Torsional levels of fluoro(chlorodifluoromethyl)silane

Let φ be the Cl–C–Si–F dihedral angle of fluoro(chlorodifluoromethyl)silane (SMILES F[SiH2]C(F)(F)Cl). In cm⁻¹, on 2π-periodic functions,

H = −(d/dφ)F(d/dφ) + V, F = 0.626 + 0.016 cos φ + 0.025 cos 2φ,
V = 579 + 67 cos φ − 78 cos 2φ + 420 cos 3φ − 6 cos 4φ + 8 cos 5φ.

V was fitted to MP2/def2-TZVP energies along a relaxed scan (rms error 5 cm⁻¹), and F to the inverse reduced moment of inertia; the rounded numbers define H. Let E₀ < E₁ < … be the levels whose states are even in φ. Bound the ground level E₀ and the spacings above it, and find what they prove about the shape of fluoro(chlorodifluoromethyl)silane. All claims are about this model, not about experiment.

Bounds, including derived ones, the tabulated min U and any figure marked "at least", are rounded outwards (lower ones down, upper ones up). Percentages come from the printed numbers.

Between 0° and 180°, V peaks at 0° (990.0) and 118° (1006.0). The well at 58° has V = 237.302 and V″ = 3458.77, so its harmonic quantum is √(2·0.623019·3458.77) = 65.649 and its harmonic ground level 270.127. The well at 180° has V = 0.000 and V″ = 4455.00, so its harmonic quantum is √(2·0.635000·4455.00) = 75.219 and its harmonic ground level 37.610.

For any S(φ), Barta's inequality with exp S gives E₀ ≥ min U, where U = V − (FS′)′ − FS′². A cosine series S makes U a polynomial in cos φ, whose minimum is checked by Sturm's theorem.

S = −21 cos φ gives U ≈ 443.7 + 52.4 cos φ + 54.2 cos 2φ + 421.0 cos 3φ − 3.2 cos 4φ + 8.0 cos 5φ, with the minima 25.7 at 62° and 13.3 at 180°.

S = −30.779 cos φ + 6.947 cos 2φ gives a U with the minima 37.1856 at 75° and 37.1771 at 175°.

S = −30.448885 cos φ + 7.8012616 cos 2φ + 0.3408025 cos 3φ gives a U with the minima 37.202562 at 87°, 37.202560 at 171° and 37.202560 at 180°.

cosines in S | best min U found | distance to the upper bound 37.202612, relative to the zero-point energy 37.2 | time
1 | 13.3 | 64% | 70 ms
2 | 37.177 | 0.069% | 100 ms
3 | 37.202560 | 0.00014% | 200 ms

Excited levels need another argument. Keep cos mφ for m ≤ M. Within the omitted waves H ≥ 0.599m², and only the first 5 of them couple back, so a finite matrix bounds every level from below. That floor passes E₂ only from m ≈ √(269.8/0.599) = 21.2. The upper ends are Ritz values, and the results after this table use M = 48. Rows that would repeat the one above are left out.

M | E₀ | E₂ | time
6 | [−106, 92] | [−17, 504] | 8 ms
12 | [−31, 43] | [61, 277] | 10 ms
18 | [35.4, 37.5] | [163, 270] | 20 ms
24 | [37.194, 37.208] | [246, 270] | 20 ms
30 | [37.202584, 37.202638] | [269.790542, 269.790560] | 30 ms
36 | [37.202610, 37.202612] | [269.790554, 269.790555] | 30 ms
42 | [37.202611, 37.202612] | [269.790554, 269.790555] | 40 ms

In this table Barta's bound with 3 cosines is passed at M = 30. The lowest harmonic level, 37.610, is too high by at least 0.40.

With E₁ in [182.9318, 182.9319], the spacing E₁ − E₀ is 145.72 to 145.73. The same truncation works in the other sector, where the bounds are subtracted before rounding. Among sin mφ, the lowest level is 73.661 to 73.662 above E₀. E₀ is about 952.8 below the lowest peak, at 0°.

Which levels belong to the well at 58°? A Ritz vector's residual, over the certified distance to the neighbouring levels, bounds the error in any probability (Davis–Kahan), here by 2×10⁻⁶. The weights from 0° to 118°, with its symmetric images, are:

level | energy | weight
E₀ | [37.202611, 37.202612] | ≤ 0.001
E₁ | [182.9318, 182.9319] | ≤ 0.001
E₂ | [269.790554, 269.790555] | ≥ 0.999

So E₂ is the first of these levels to lie mostly in that range, and it is below the well's rim, 1006.0. That conformer of fluoro(chlorodifluoromethyl)silane is 232.58 to 232.59 cm⁻¹ above the ground level. Against the well at 180°, the minima alone would say 237.30, and the harmonic levels 232.52.

Gaps and ratios use the printed bounds unless stated. Intermediate decimals and uncertified values are each rounded from full precision, but the harmonic levels and the differences between wells use the printed ones.